Is the CCSD density matrix that of any state? HOAl with Al–O at 2.9 Å, (8e, 8o)

The model geometry is linear, with these bond lengths in Å: Al–O 1.68; O–H 0.95. From there Al–O is set to 2.9 Å, the pieces moving rigidly. H is the Coulomb Hamiltonian of 8 electrons in the 8 natural orbitals of a ¹A₁ CASSCF/cc-pVDZ solution, with 7 inner orbitals (5 a₁, 1 b₁, 1 b₂) kept full. This finite model is defined by its integrals in double precision, and its lower bounds say nothing about the continuum.

Orbitals (C2v labels; main atomic weights; outer means beyond the valence shells):
1 (a₁): mainly s (σ); O 2s 85%, H 1s 13%
2 (b₁), 3 (b₂): O 2pπ
4 (a₁): σ(Al–O, O–H); O 2p 71%, H 1s 22%
5 (a₁): σ*(Al–O, O–H); H 1s 38%, O 2p 23%, non-valence 24%
6 (b₁), 7 (b₂): outer O pπ
8 (a₁): partly outer O sσ

The determinant Φ with occupations |22220000⟩ lies at −317.2369 hartree. E is H's lowest singlet eigenvalue, in millihartree (mEh) from there, and −E will be called the correlation energy. Which positivity conditions do the CCSD moments break, and does that take the CCSD energy below E?

Energy bounds are rounded outwards (lower ones down, upper ones up), and the Hartree–Fock, MP2, CCSD and CCSD(T) energies towards E. The bounds' gaps, and the percentages that follow, come from the printed numbers.

⟨H⟩ is linear in the one- and two-electron density matrices (the moments), so its minimum under conditions that every state obeys is a lower bound, here certified in interval arithmetic. The minimizing moments are called the optimum. With annihilators a, occupations n = a†a and their total N, ⟨B†B⟩ ≥ 0 for any linear combination B of monomials aa (D), a†a† (Q) or a†a (G). For aaa (T1) or a†aa (T2), the three-electron terms cancel in ⟨B†B + BB†⟩ ≥ 0. The moments are spin-invariant, and obey the sum rules ⟨X(N − 8)⟩ = ⟨XS_z⟩ = 0 for X = 1 or a†a.

Full CI (492 ¹A₁ functions) gives a state Ψ with the leading weights |22220000⟩ 0.953, |21120110⟩ 0.0068, |21211100⟩ 0.0054, |22111010⟩ 0.0054, |22202000⟩ 0.0049, |20220200⟩ 0.0043. Ψ proves E ≤ −137.409 and is numerically exact, so a lower bound's gap to that is its own slack. MP2, CCSD (iterated from the CISD amplitudes) and CCSD(T) are floating-point values for the same H, on the restricted Hartree–Fock solution that Φ relaxes to. Its HOMO–LUMO gap is 1.23 hartree. In mEh from Φ, it lies at −0.370, MP2 at −141.318, CCSD at −136.243 and CCSD(T) at −136.568.

The CCSD moments are symmetrized matrix elements between its left (Λ) and right states. They obey the sum rules and give its energy, but since the two states differ, squares need not be positive. Like the optima, they are uncertified. In this selection, n with no arrow counts both spins, and S is an orbital's spin.
rounded mean of | Ψ | CCSD | DQG+T1+T2 | DQG
n₁ | 1.985 | 1.986 | 1.985 | 1.981
n₂, n₃ | 1.973 | 1.973 | 1.972 | 1.970
n₄ | 1.972 | 1.973 | 1.972 | 1.970
n₅ | 0.027 | 0.026 | 0.028 | 0.030
n₆, n₇ | 0.027 | 0.026 | 0.027 | 0.030
n₈ | 0.016 | 0.016 | 0.016 | 0.019
a†₅↑a†₅↓a₄↓a₄↑ | −0.072 | −0.071 | −0.072 | −0.078
a†₆↑a†₆↓a₂↓a₂↑ | −0.067 | −0.067 | −0.068 | −0.068
a†₈↑a†₈↓a₁↓a₁↑ | −0.027 | −0.027 | −0.027 | −0.001
S₂·S₆ | −0.011 | −0.010 | −0.010 | −0.011
S₄·S₅ | −0.009 | −0.009 | −0.009 | −0.009

An eigenvalue is the least value of a condition's mean square over B with coefficients of norm 1. For the CCSD moments:
condition | eigenvalue | its operator B
D | −0.00009 | 0.62 a₆↓a₆↑ + 0.62 a₇↓a₇↑ − 0.47 a₅↓a₅↑ + …
Q | −0.00009 | 0.71 a†₂↑a†₂↓ − 0.71 a†₃↑a†₃↓ + …
G | −0.00008 | 0.54 a†₄↑a₅↑ − 0.54 a†₄↓a₅↓ + 0.32 a†₂↑a₆↑ − 0.32 a†₂↓a₆↓ + 0.32 a†₃↑a₇↑ + …
T1 | above −10⁻⁵ | –
T2 | −0.00001 | 0.38 n₆↑a₂↑ + 0.30 a†₇↓a₆↓a₃↑ + 0.29 a†₇↑a₆↑a₃↑ + 0.27 a†₆↓a₆↑a₂↓ − 0.24 a†₂↓a₃↓a₃↑ + …

CCSD violates D, for example on orbitals 2, 3 [O 2pπ] and 6, 7 [outer O pπ]. Take B₁ = a₃↑a₂↑ and B₂ = a₇↑a₆↑.
rounded mean of | Ψ | CCSD
B₁†B₁ = n₂↑n₃↑ | 0.97407 | 0.97453
B₂†B₂ = n₆↑n₇↑ | 0.00153 | 0.00115
B₁†B₂ = a†₂↑a†₃↑a₇↑a₆↑ | −0.03496 | −0.03418
In the last column the cross term's size exceeds the Cauchy–Schwarz limit √(0.97453×0.00115) = 0.03348. For B = B₁ + 26B₂, ⟨B†B⟩ = 0.97453 + 676×0.00115 − 52×0.03418 = −0.02543, against 0.19043 in Ψ.

CCSD violates Q, for example on orbitals 2, 3 [O 2pπ] and 6, 7 [outer O pπ]. Take B₁ = a†₆↑a†₇↑ and B₂ = a†₂↑a†₃↑.
rounded mean of | Ψ | CCSD
B₁†B₁ = (1−n₆↑)(1−n₇↑) = 1 − n₆↑ − n₇↑ + n₆↑n₇↑ | 0.97461 | 0.97507
B₂†B₂ = (1−n₂↑)(1−n₃↑) = 1 − n₂↑ − n₃↑ + n₂↑n₃↑ | 0.00154 | 0.00115
B₁†B₂ = a₇↑a₆↑a†₂↑a†₃↑ = a†₂↑a†₃↑a₇↑a₆↑ | −0.03496 | −0.03418
In the last column the cross term's size exceeds the Cauchy–Schwarz limit √(0.97507×0.00115) = 0.03349. For B = B₁ + 26B₂, ⟨B†B⟩ = 0.97507 + 676×0.00115 − 52×0.03418 = −0.02489, against 0.19773 in Ψ.

CCSD violates G, for example on orbitals 2 [O 2pπ], 4 [σ(Al–O, O–H)], 5 [σ*(Al–O, O–H)] and 6 [outer O pπ]. Take B₁ = a†₆↑a₄↓, B₂ = a†₅↑a₂↓ and B₃ = a†₂↑a₅↓.
rounded mean of | Ψ | CCSD
B₁†B₁ = n₄↓(1−n₆↑) = n₄↓ − n₄↓n₆↑ | 0.97493 | 0.97540
B₂†B₂ = n₂↓(1−n₅↑) = n₂↓ − n₂↓n₅↑ | 0.97489 | 0.97535
B₃†B₃ = (1−n₂↑)n₅↓ = n₅↓ − n₂↑n₅↓ | 0.00224 | 0.00188
B₁†B₂ = a†₄↓a₆↑a†₅↑a₂↓ = −a†₄↓a†₅↑a₆↑a₂↓ | −0.00055 | −0.00056
B₁†B₃ = a†₄↓a₆↑a†₂↑a₅↓ = a†₂↑a†₄↓a₆↑a₅↓ | −0.04307 | −0.04244
B₂†B₃ = a†₂↓a₅↑a†₂↑a₅↓ = −a†₂↑a†₂↓a₅↓a₅↑ | 0.00900 | 0.00894
For B = 4B₁ − B₂ + 85B₃, the last column gives ⟨B†B⟩ = 16×0.97540 + 0.97535 + 7225×0.00188 + 8×0.00056 − 680×0.04244 − 170×0.00894 = −0.20977, against 1.94457 in Ψ.

The lower bounds L are:
conditions | L | gap over −E | seconds
DQ | −1096.361 | 698% | 0.05
DQG | −148.224 | 7.9% | 0.09
DQG+T1 | −141.515 | 3.0% | 0.2
DQG+T1+T2 | −137.878 | 0.34% | 1.5
Each comes with an identity ⟨H⟩ − L = a sum of squares, which holds for any moments that obey the sum rules. Split by condition, the certificates found give, in mEh:
certificate | moments | D | Q | G | T1 | T2 | rounding | ⟨H⟩ − L
DQ | Ψ | 486.178 | 472.774 | – | – | – | 0.000 | 958.952
DQ | CCSD | 486.550 | 473.569 | – | – | – | −0.001 | 960.118
DQG | Ψ | 0.976 | 0.817 | 9.021 | – | – | 0.001 | 10.815
DQG | CCSD | 0.919 | 0.772 | 10.291 | – | – | −0.001 | 11.981
DQG+T1 | Ψ | 0.066 | 0.274 | 1.911 | 1.854 | – | 0.001 | 4.106
DQG+T1 | CCSD | 0.004 | 0.110 | 3.395 | 1.762 | – | 0.001 | 5.272
DQG+T1+T2 | Ψ | 0.001 | 0.004 | 0.197 | 0.000 | 0.266 | 0.001 | 0.469
DQG+T1+T2 | CCSD | 0.000 | −0.003 | 1.119 | 0.000 | 0.519 | 0.000 | 1.635

CCSD is at least 1.166 mEh above E (about 0.85% of −E), although no state has its moments. CCSD(T) is at least 0.841 mEh above E (about 0.61% of −E). Only DQG+T1+T2 shows that MP2 is below E, and puts it at least 3.440 mEh below (about 2.5% of −E).